Casimir inequalities for a spin-(3/2, ½, ½) Heisenberg strip with three sites, two triangles and two pentagons per cell

Each cell n ∈ ℤ has spins aₙ, bₙ and cₙ of lengths 3/2, ½ and ½ (ħ = 1), and

H = Σₙ [aₙ·bₙ + 4 (aₙ·cₙ + aₙ·bₙ₊₁ + bₙ·cₙ + bₙ·bₙ₊₁ + cₙ·aₙ₊₂)].

Bound the ground-state energy per cell, e, in exact rationals by adding angular momenta.

Bounds and percentage ranges are rounded outwards (lower ends down, upper ends up). The gap and percentages come from the printed bounds.

Averaged over n, let x = ⟨aₙ·bₙ⟩, y = ⟨aₙ·cₙ⟩, z = ⟨aₙ·bₙ₊₁⟩, u = ⟨bₙ·cₙ⟩, v = ⟨bₙ·bₙ₊₁⟩ and w = ⟨cₙ·aₙ₊₂⟩, so that e = x + 4y + 4z + 4u + 4v + 4w. A block here is two groups of spins, with one coupling inside each and one between them. The pairs in a group of total length A add up to [A(A + 1) − Σs(s + 1)]/2, and groups of lengths A ≥ B have a scalar product in [−B(A + 1), AB]. A block's lowest level is a linear inequality on the means, and a linear program combines these.

Single bonds give x ≥ −5/4, y ≥ −5/4, z ≥ −5/4, u ≥ −3/4, v ≥ −3/4 and w ≥ −5/4, so e ≥ −5/4 − 5 − 5 − 3 − 3 − 5 = −89/4 = −22.25.

Blocks of three spins:
- With a₁ + b₁ of length 1 or 2, 4 c₁·(a₁ + b₁) + a₁·b₁ is at least −4 − 5/4 = −21/4 or −6 + 3/4 = −21/4, so x + 4y + 4u ≥ −21/4 (the last optimum had −37/4).
- With a₁ + b₁ of length 1 or 2, 4 b₂·(a₁ + b₁) + a₁·b₁ is at least −4 − 5/4 = −21/4 or −6 + 3/4 = −21/4, so x + 4z + 4v ≥ −21/4 (was −37/4).
- c₁·(a₁ + a₃) ≥ −½×(3 + 1), so y + w ≥ −2 (was −5/2).
- b₂·(a₁ + b₁) ≥ −½×(2 + 1), so z + v ≥ −3/2 (was −2).
- c₁·(b₁ + a₃) ≥ −½×(2 + 1), so u + w ≥ −3/2 (was −2).
Then e = (1/2)(x + 4y + 4u) + (1/2)(x + 4z + 4v) + 2(y + w) + 2(z + v) + 2(u + w) ≥ −21/8 − 21/8 − 4 − 3 − 3 = −61/4 = −15.25. An optimal point is x = 3/4, y = −1, z = −1, u = −1/2, v = −1/2, w = −1.

Blocks of four spins:
- c₁·(a₁ + b₁ + a₃) ≥ −½×(7/2 + 1), so y + u + w ≥ −9/4 (was −5/2).
Then e = (x + 4z + 4v) + 4(y + u + w) ≥ −21/4 − 9 = −57/4 = −14.25. An optimal point is x = −1/2, y = −3/4, z = −5/4, u = −1/4, v = 1/16, w = −5/4. Such blocks of five or six gain nothing in x, y, z, u, v and w alone.

All two-group blocks of up to six among nine consecutive spins (ordered a₁, b₁, c₁, a₂, …), with 24 unknowns, stay at −57/4.

From above, take products of blocks in which two groups at full length are coupled to their least total spin. The projection theorem gives the moments, and a bond between blocks has their product. Periods of 1, 2 and 3 cells were searched.
- Single spins, repeated every two cells: point a₁, b₁, c₂ up and c₁, a₂, b₂ down. Then x = 3/4, y = −3/4, z = −3/4, u = −1/4, v = −1/4 and w = −3/4, so e ≤ −41/4 = −10.25.
- Pairs, repeated every two cells: couple a₁ with b₂ to total spin 1, pointing up, so that ⟨a₁·b₂⟩ = −5/4, ⟨aᶻ₁⟩ = 5/4 and ⟨bᶻ₂⟩ = −1/4; likewise a₂ with b₃, pointing down; point c₂ up and c₁ down. Then x = 5/16, y = −5/8, z = −5/4, u = −1/8, v = −1/16 and w = −5/8, so e ≤ −167/16 = −10.4375.
- Up to four spins, repeated every two cells: couple a₁ + c₂ (spin 2) with b₂ to total spin 3/2, pointing up, so that ⟨a₁·b₂⟩ = −9/8, ⟨b₂·c₂⟩ = −3/8, ⟨aᶻ₁⟩ = 27/20, ⟨cᶻ₂⟩ = 9/20 and ⟨bᶻ₂⟩ = −3/10; likewise a₂ + c₃ with b₃, pointing down. Then x = 81/200, y = −243/400, z = −9/8, u = −3/8, v = −9/100 and w = −243/400, so e ≤ −2163/200 = −10.815.

Numerically, locally translation-invariant density matrices on 9 spins certify e ≥ −13.644 (2 s for the best cluster tried), and a matrix-product state of bond dimension 32 certifies e ≤ −13.268 (2 s). The gap between the rational bounds −57/4 and −2163/200 is 3.44, about 26% of |e| ≈ 13.268. By the numerical bounds, the rational lower bound's own error is 17 to 29% of that gap.

The matrix-product state has x = 0.5886, y = −0.9477, z = −1.1056, u = −0.2288, v = −0.2407 and w = −0.9415 (uncertified). Its excess over −57/4, which includes its own error, is the sum of each inequality's slack times its multiplier:

inequality | slack | multiplier | product
x + 4z + 4v ≥ −21/4 | 0.4534 | 1 | 0.4534
y + u + w ≥ −9/4 | 0.1320 | 4 | 0.5280

These products, from the rounded means, add up to 0.9814.

With coupling J on the y, z, u, v and w bonds, e = x + Jy + Jz + Ju + Jv + Jw. Other blocks then matter too:
- With a₁ + c₁ of length 1 or 2, 4 b₁·(a₁ + c₁) + a₁·c₁ is at least −4 − 5/4 = −21/4 or −6 + 3/4 = −21/4, so 4x + y + 4u ≥ −21/4.
- b₂·(a₁ + a₂) ≥ −½×(3 + 1), so x + z ≥ −2.
- With a₁ + b₂ of length 1 or 2, 4 b₁·(a₁ + b₂) + a₁·b₂ is at least −4 − 5/4 = −21/4 or −6 + 3/4 = −21/4, so 4x + z + 4v ≥ −21/4.
- With b₁ + b₂ of length 0 or 1, 2 a₁·(b₁ + b₂) + 5 b₁·b₂ is at least 0 − 15/4 = −15/4 or −5 + 5/4 = −15/4, so 2x + 2z + 5v ≥ −15/4.
- With b₁ + c₁ of length 0 or 1, 2 a₁·(b₁ + c₁) + 5 b₁·c₁ is at least 0 − 15/4 = −15/4 or −5 + 5/4 = −15/4, so 2x + 2y + 5u ≥ −15/4.

J | optimal x, y, z, u, v, w | e ≥
0 to 4/11 | −5/4, −3/4, −3/4, 1/8, 1/8, −5/4 | −5/4 − (5/2)J
4/11 to 1/2 | −23/20, −3/4, −17/20, 1/40, 1/20, −5/4 | −23/20 − (111/40)J
1/2 to 5/7 | −9/8, −3/4, −7/8, 0, 1/20, −5/4 | −9/8 − (113/40)J
5/7 to 20/13 | −17/20, −3/4, −23/20, −11/100, 1/20, −5/4 | −17/20 − (321/100)J
20/13 to 4 | −1/2, −3/4, −17/16, −1/4, −1/8, −5/4 | −1/2 − (55/16)J
4 to 8 | 3/4, −5/4, −5/4, −1/4, −1/4, −3/4 | 3/4 − (15/4)J